Sharing the kinetic energy among the terms of the potential 10√r + 0.5r⁴ + r⁶

In the continuum in three dimensions, H = −∇² + V(r) (ħ = 1, mass ½), with V(r) = 10√r + 0.5r⁴ + r⁶. Bound the lowest level E for ℓ = 0, ℓ = 2 and ℓ = 4 by splitting H into three one-term problems. Errors, in brackets, are relative to the kinetic energy.

Bounds are rounded outwards (lower ones down, upper ones up), and the scaled levels ε are rounded down. Errors come from the printed numbers.

Give each term a share x of T = −∇². The lowest level of a sum is at least the sum of the lowest levels, which by scaling are 10^(4/5) x^(1/5) ε for 10√r, 0.5^(1/3) x^(2/3) ε for 0.5r⁴ and x^(3/4) ε for r⁶. Each ε is the level for coefficients of unit size. It depends on λ, where the centrifugal term is (λ² − ¼)/r². Validated node counts bound ε from below. The best shares make ⟨T⟩ equal in the pieces' own ground states. Next, λ²/r² can have its own shares y, so that a piece's kinetic part is proportional to x(−d²/dr² − 1/(4r²)) + yλ²/r², and its own λ is λ√(y/x). The best y make the pieces agree on ⟨1/r²⟩ too. Moments are uncertified, as is a piece's slack, which is its energy in the true state minus its lowest level. Errors are measured from the middle of the true level's interval.

For ℓ = 0, λ = 0.5, and the true level has 13.0221 < E < 13.0222, ⟨T⟩ ≈ 4.16 and ⟨1/r²⟩ ≈ 5.50. With ε = 1.83339, 3.79967 and 4.33859, equal shares give 9.286 + 1.450 + 1.903, or E ≥ 12.63 (9.4%), and ⟨T⟩ ≈ 5.57, 2.90 and 4.28. Shares 0.489, 0.117 and 0.394 give 10.026 + 0.721 + 2.158, or E ≥ 12.90 (2.9%), with ⟨T⟩ ≈ 4.10, 4.11 and 4.11, and ⟨1/r²⟩ ≈ 6.24, 4.96 and 4.67. With both kinds of share:
term | x | y | own λ | ε | level | ⟨1/r²⟩ | share of slack
10√r | 0.42 | 0.6212 | 0.60808 | 1.8923 | 10.0378 | 5.53 | 64%
0.5r⁴ | 0.13 | 0.0948 | 0.42698 | 3.5779 | 0.7288 | 5.53 | 2%
r⁶ | 0.45 | 0.284 | 0.39721 | 3.96335 | 2.1776 | 5.54 | 34%
This sums to E ≥ 12.944 (1.9%), so y removes 36% of the error. The radial function exp(−½(r/b)²) has ⟨H⟩ ≈ 1.5/b² + 10.3705√b + 1.875b⁴ + 13.125b⁶. At b = 0.596 that is 4.2228 + 8.0061 + 0.2366 + 0.5883, so E ≤ 13.054 (0.77%). The radial function exp(−½(r/b)^2.2) has ⟨H⟩ ≈ 1.75163/b² + 10.03√b + 1.33757b⁴ + 7.5671b⁶. At b = 0.648 that is 4.1715 + 8.0740 + 0.2358 + 0.5602, so E ≤ 13.042 (0.48%).

For ℓ = 2, λ = 2.5, and the true level has 24.3819 < E < 24.3820, ⟨T⟩ ≈ 11.2 and ⟨1/r²⟩ ≈ 1.21. With ε = 2.65756, 10.8424 and 13.3541, equal shares give 13.460 + 4.137 + 5.858, or E ≥ 23.45 (8.3%), and ⟨T⟩ ≈ 8.08, 8.27 and 13.2. Shares 0.222, 0.135 and 0.643 give 12.409 + 2.265 + 9.589, or E ≥ 24.26 (1.1%), with ⟨T⟩ ≈ 11.2, 11.2 and 11.2, and ⟨1/r²⟩ ≈ 1.36, 1.21 and 1.17. With both kinds of share:
term | x | y | own λ | ε | level | ⟨1/r²⟩
10√r | 0.12 | 0.271 | 3.7569 | 3.02387 | 12.4853 | 1.22
0.5r⁴ | 0.13 | 0.133 | 2.5287 | 10.9549 | 2.2313 | 1.22
r⁶ | 0.75 | 0.596 | 2.2286 | 11.9586 | 9.6378 | 1.22
This sums to E ≥ 24.354 (0.25%), so y removes 77% of the error. The radial function r² exp(−½(r/b)^2.5) has ⟨H⟩ ≈ 5.59204/b² + 11.9297√b + 3.02301b⁴ + 19.4323b⁶. At b = 0.706 that is 11.2192 + 10.0238 + 0.7510 + 2.4063, so E ≤ 24.401 (0.17%).

For ℓ = 4, λ = 4.5, and the true level has 37.4912 < E < 37.4913, ⟨T⟩ ≈ 20.3 and ⟨1/r²⟩ ≈ 0.782. With ε = 3.21233, 19.3012 and 25.0415, equal shares give 16.27 + 7.36 + 10.99, or E ≥ 34.6 (14%), and ⟨T⟩ ≈ 9.76, 14.7 and 24.7. Shares 0.134, 0.128 and 0.738 give 13.559 + 3.891 + 19.939, or E ≥ 37.38 (0.55%), with ⟨T⟩ ≈ 20.2, 20.3 and 20.3, and ⟨1/r²⟩ ≈ 0.849, 0.790 and 0.769. With both kinds of share:
term | x | y | own λ | ε | level | ⟨1/r²⟩
10√r | 0.062 | 0.155 | 7.1151 | 3.77173 | 13.6464 | 0.782
0.5r⁴ | 0.12 | 0.131 | 4.7017 | 20.217 | 3.9039 | 0.781
r⁶ | 0.818 | 0.714 | 4.2042 | 23.1676 | 19.9272 | 0.782
This sums to E ≥ 37.477 (0.070%), so y removes 87% of the error. The radial function r⁴ exp(−½(r/b)^2.6) has ⟨H⟩ ≈ 10.29537/b² + 12.9513√b + 5.03539b⁴ + 38.1914b⁶. At b = 0.712 that is 20.3087 + 10.9283 + 1.2941 + 4.9756, so E ≤ 37.507 (0.078%).